Moment hierarchy for the spin-1/2 XY model in a field on the diamond-decorated CdSO₄ net, J = (1, 1, 1, 1), h = 2

Spins 1/2 with Pauli matrices X, Y, Z sit on the infinite CdSO₄ net with every bond replaced by a bonded pair of sites, each joined to both its ends. Its 3D cell has ten sites (A1, A2, B1 to B4, C1 to C4), and B1(−1,0,0) is B1 shifted by (−1,0,0) cells. Each cell's 20 bonds form four symmetry classes:
class 1, J₁ = 1: A1–B1, A1–B1(−1,0,0), A1–B2, A1–B2(−1,0,0), A2–B3, A2–B3(0,1,0), A2–B4, A2–B4(0,1,0) (making one-dimensional strands)
class 2, J₂ = 1: B1–B2, B3–B4 (making dimers)
class 3, J₃ = 1: A1–C1, A1–C2, A1–C3(0,0,1), A1–C4(0,0,1), A2–C1, A2–C2, A2–C3, A2–C4 (making one-dimensional strands)
class 4, J₄ = 1: C1–C2, C3–C4 (making dimers)
H = Σ J (XᵢXⱼ + YᵢYⱼ) − h Σ Zᵢ counts each bond once, with h = 2. Bound the ground-state energy per site, e.

Bounds and proved ranges are rounded outwards (lower ends down, upper ends up), and a tiny safety margin can shift even round values. Gaps and percentages come from the printed numbers.

Let t₁, t₂, t₃, t₄ be the means of ⟨XX + YY⟩ over each class and m(A), m(B), m(C) those of ⟨Z⟩ over each letter's sites. Then e = 0.8 t₁ + 0.2 t₂ + 0.8 t₃ + 0.2 t₄ − 0.4 m(A) − 0.8 m(B) − 0.8 m(C). Averaged over spin rotations about z, a bond has ⟨XX⟩ = ⟨YY⟩ = t/2. Squares give a first bound. Products are symmetrized, so that anticommuting strings cancel, and a string outside H is bounded by ±1.
Call A1 site 0 and B1, B2, B1(−1,0,0), B2(−1,0,0), C1, C2, C3(0,0,1), C4(0,0,1) sites 1 to 8, with T₁ = X₀X₁+X₀X₂+X₀X₃+X₀X₄+Y₀Y₁+Y₀Y₂+Y₀Y₃+Y₀Y₄, T₂ = X₀X₅+X₀X₆+X₀X₇+X₀X₈+Y₀Y₅+Y₀Y₆+Y₀Y₇+Y₀Y₈ and T₃ = Z₀. For V = −1.73 − 0.13 T₁ − 0.13 T₂ + T₃,
  0 ≤ V² = 2.9929 + 0.4498 T₁ + 0.4498 T₂ − 3.46 T₃ + 0.0169 T₁² + 0.0338 T₁T₂ − 0.26 T₁T₃ + 0.0169 T₂² − 0.26 T₂T₃ + T₃².
On average T₁ = 4t₁, T₂ = 4t₃, T₃ = m(A), T₁² ≤ 32 + 4t₂, T₁T₂ ≤ 32, T₁T₃ = 0, T₂² ≤ 32 + 4t₄, T₂T₃ = 0 and T₃² = 1, so 1.7992 t₁ + 0.0676 t₂ + 1.7992 t₃ + 0.0676 t₄ − 3.46 m(A) ≥ −6.1561.
Call B1 site 0 and A1, A1(1,0,0), B2 sites 1 to 3, with T₁ = X₀X₁+X₀X₂+Y₀Y₁+Y₀Y₂, T₂ = X₀X₃+Y₀Y₃ and T₃ = Z₀. For V = −1.46 − 0.32 T₁ − 0.23 T₂ + T₃,
  0 ≤ V² = 2.1316 + 0.9344 T₁ + 0.6716 T₂ − 2.92 T₃ + 0.1024 T₁² + 0.1472 T₁T₂ − 0.64 T₁T₃ + 0.0529 T₂² − 0.46 T₂T₃ + T₃².
On average T₁ = 2t₁, T₂ = t₂, T₃ = m(B), T₁² ≤ 12, T₁T₂ = 2t₁, T₁T₃ = 0, T₂² ≤ 4, T₂T₃ = 0 and T₃² = 1, so 2.1632 t₁ + 0.6716 t₂ − 2.92 m(B) ≥ −4.572.
Call C1 site 0 and A1, A2, C2 sites 1 to 3, with T₁ = X₀X₁+X₀X₂+Y₀Y₁+Y₀Y₂, T₂ = X₀X₃+Y₀Y₃ and T₃ = Z₀. For V = −1.46 − 0.32 T₁ − 0.23 T₂ + T₃,
  0 ≤ V² = 2.1316 + 0.9344 T₁ + 0.6716 T₂ − 2.92 T₃ + 0.1024 T₁² + 0.1472 T₁T₂ − 0.64 T₁T₃ + 0.0529 T₂² − 0.46 T₂T₃ + T₃².
On average T₁ = 2t₃, T₂ = t₄, T₃ = m(C), T₁² ≤ 12, T₁T₂ = 2t₃, T₁T₃ = 0, T₂² ≤ 4, T₂T₃ = 0 and T₃² = 1, so 2.1632 t₃ + 0.6716 t₄ − 2.92 m(C) ≥ −4.572.
Multiplying by 0.1152, 20/73 and 20/73 and adding gives e ≥ −3.21439 + R, with the remainder R = 0.00008 t₁ + 0.00822 t₂ + 0.00008 t₃ + 0.00822 t₄ − 0.00141 m(A) (rounded away from zero). Since t₁ ≥ −2, t₂ ≥ −2, t₃ ≥ −2, t₄ ≥ −2 and m(A) ≤ 1, R ≥ −0.03461. So e ≥ −3.2490.

Any state bounds e from above. These repeat a unit along the given cell vectors, perhaps with commuting or disjoint gates on top, so that interval arithmetic can evaluate them on the infinite lattice.
optimized unit | repeated by | e ≤
ten unentangled spins | (1,0,0) (0,1,0) (0,0,1) | −2.1821
ten spins with 20 commuting gates exp(−iθSᶻSᶻ), one a bond, in local axes | (1,0,0) (0,1,0) (0,0,1) | −2.2393
one 10-site cluster | (1,0,0) (0,1,0) (0,0,1) | −2.2223
two 10-site clusters joined by four 4-site gates | (1,1,0) (1,0,−1) (1,−1,0) | −2.2515

The matrix ⟨P†Q⟩ over any list of operators is positive semidefinite in every state. A ground state averaged over symmetries keeps its energy, so entries can be equated under translations and 32 point operations, and many vanish or coincide by spin symmetries and time reversal. Optimizing over the remaining entries, or moments, is a semidefinite program, whose dual certificate is verified in interval arithmetic. Lists are centred on A1, B1 and C1, with 1 included, and reach is the sum of an operator's sites' distances from the centre, in bonds. For example, with A1, B1, C1, B2 as sites 0 to 3, the matrix's real part includes
P \ Q | X₀ | X₁ | X₂ | iZ₀Y₂ | iZ₀Y₃
X₀ | 1 | (1/2)t₁ | (1/2)t₃ | (1/2)t₃ | (1/2)t₁
X₁ | (1/2)t₁ | 1 | ⟨X₁X₂⟩ | 0 | 0
X₂ | (1/2)t₃ | ⟨X₁X₂⟩ | 1 | −⟨Z₀Z₂⟩ | 0
iZ₀Y₂ | (1/2)t₃ | 0 | −⟨Z₀Z₂⟩ | 1 | ⟨Y₂Y₃⟩
iZ₀Y₃ | (1/2)t₁ | 0 | 0 | ⟨Y₂Y₃⟩ | 1

rung | operators added (how many at each centre) | moments | e ≥ | relative gap to −2.2515 | seconds
1 | X, Y, Z to reach 1 (27+12+12); H's own bond strings to reach 1 (16+6+6) | 41 | −2.4521 | 8.9% | <0.1
2 | X, Y, Z to reach 2 (39+48+48); H's own bond strings to reach 4 (40+46+46) | 248 | −2.4521 | 8.9% | 0.1
3 | other Pauli strings on bonds to reach 2 (84+35+35) | 411 | −2.3545 | 4.6% | 0.3
4 | products of spins two steps apart to reach 3 (252+225+225) | 1275 | −2.3177 | 2.9% | 4
5 | X, Y, Z to reach 5 (363+228+228); H's own bond strings to reach 6 (112+70+70) | 4346 | −2.2987 | 2.1% | 45

Starting from rung 4's −2.3177, each group of operators is either dropped or extended by one shell, and the extensions' gains were used to choose rung 5:
operators | e ≥ if dropped | next reach (how many) | moments | e ≥ if extended
X, Y, Z | −2.3215 | 3 (111+66+66) | 1726 | −2.3075
H's own bond strings | −2.3231 | 5 (88+70+70) | 1709 | −2.3082
other Pauli strings on bonds | −2.3283 | 3 (140+119+119) | 1950 | −2.3142
products of spins two steps apart | −2.3545 | not run | – | –
Dropping products of spins two steps apart costs most, 0.0368 or 56% of that rung's gap. Of the extensions that were run, that of X, Y, Z gains most, 0.0102 or 15% of that rung's gap.

Rung 5 raises the −3.2490 worked out above to −2.2987, with a separate certificate that isn't printed. So −2.2987 ≤ e ≤ −2.2515, which is 0.0694 to 0.1166 below the unentangled state's −2.1821. Minimizing and maximizing a mean under rung 4 and e ≤ −2.2515 bounds it too.
symmetry-averaged mean | rung 5, uncertified | best trial state | proved range
t₁ | −0.679 | −0.617 | −0.944 to −0.359
t₂ | 0.352 | 0.321 | 0.024 to 0.698
t₃ | −0.679 | −0.618 | not run
t₄ | 0.352 | 0.329 | not run
m(A) | 0.169 | 0.222 | not run
m(B) | 0.803 | 0.814 | not run
m(C) | 0.803 | 0.816 | 0.588 to 0.944
XX on A1–A2 (2 steps) | 0.443 | not run | 0.134 to 0.627
XX on A1–A1(1,0,0) (2 steps) | 0.443 | not run | 0.134 to 0.627
XX on A1–B3 (3 steps) | −0.256 | not run | −0.441 to 0.000
XX on A1–C1(1,0,0) (3 steps) | −0.256 | not run | not run
XX on A1–A2(1,0,0) (4 steps) | 0.445 | not run | not run

At other values of h, rung 4 and a state with commuting gates, its repeating unit and angles chosen afresh for each row, give these bounds, beside some of the rung's uncertified means:
h | e ≥ | e ≤ | relative gap | m(A) | m(B) | m(C) | XX on A1–A2
0.5 | −1.4744 | −1.4133 | 4.3% | 0.004 | 0.40 | 0.40 | 0.46
1 | −1.6959 | −1.6221 | 4.5% | 0.02 | 0.68 | 0.68 | 0.43
1.5 | −1.9919 | −1.9063 | 4.5% | 0.06 | 0.77 | 0.77 | 0.44
2.5 | −2.6709 | −2.6135 | 2.2% | 0.31 | 0.85 | 0.85 | 0.48
3 | −3.0635 | −3.0316 | 1.1% | 0.57 | 0.91 | 0.91 | 0.38
4 | −4.0001 | −3.9999 | 0.0050% | 1.00 | 1.00 | 1.00 | 0.00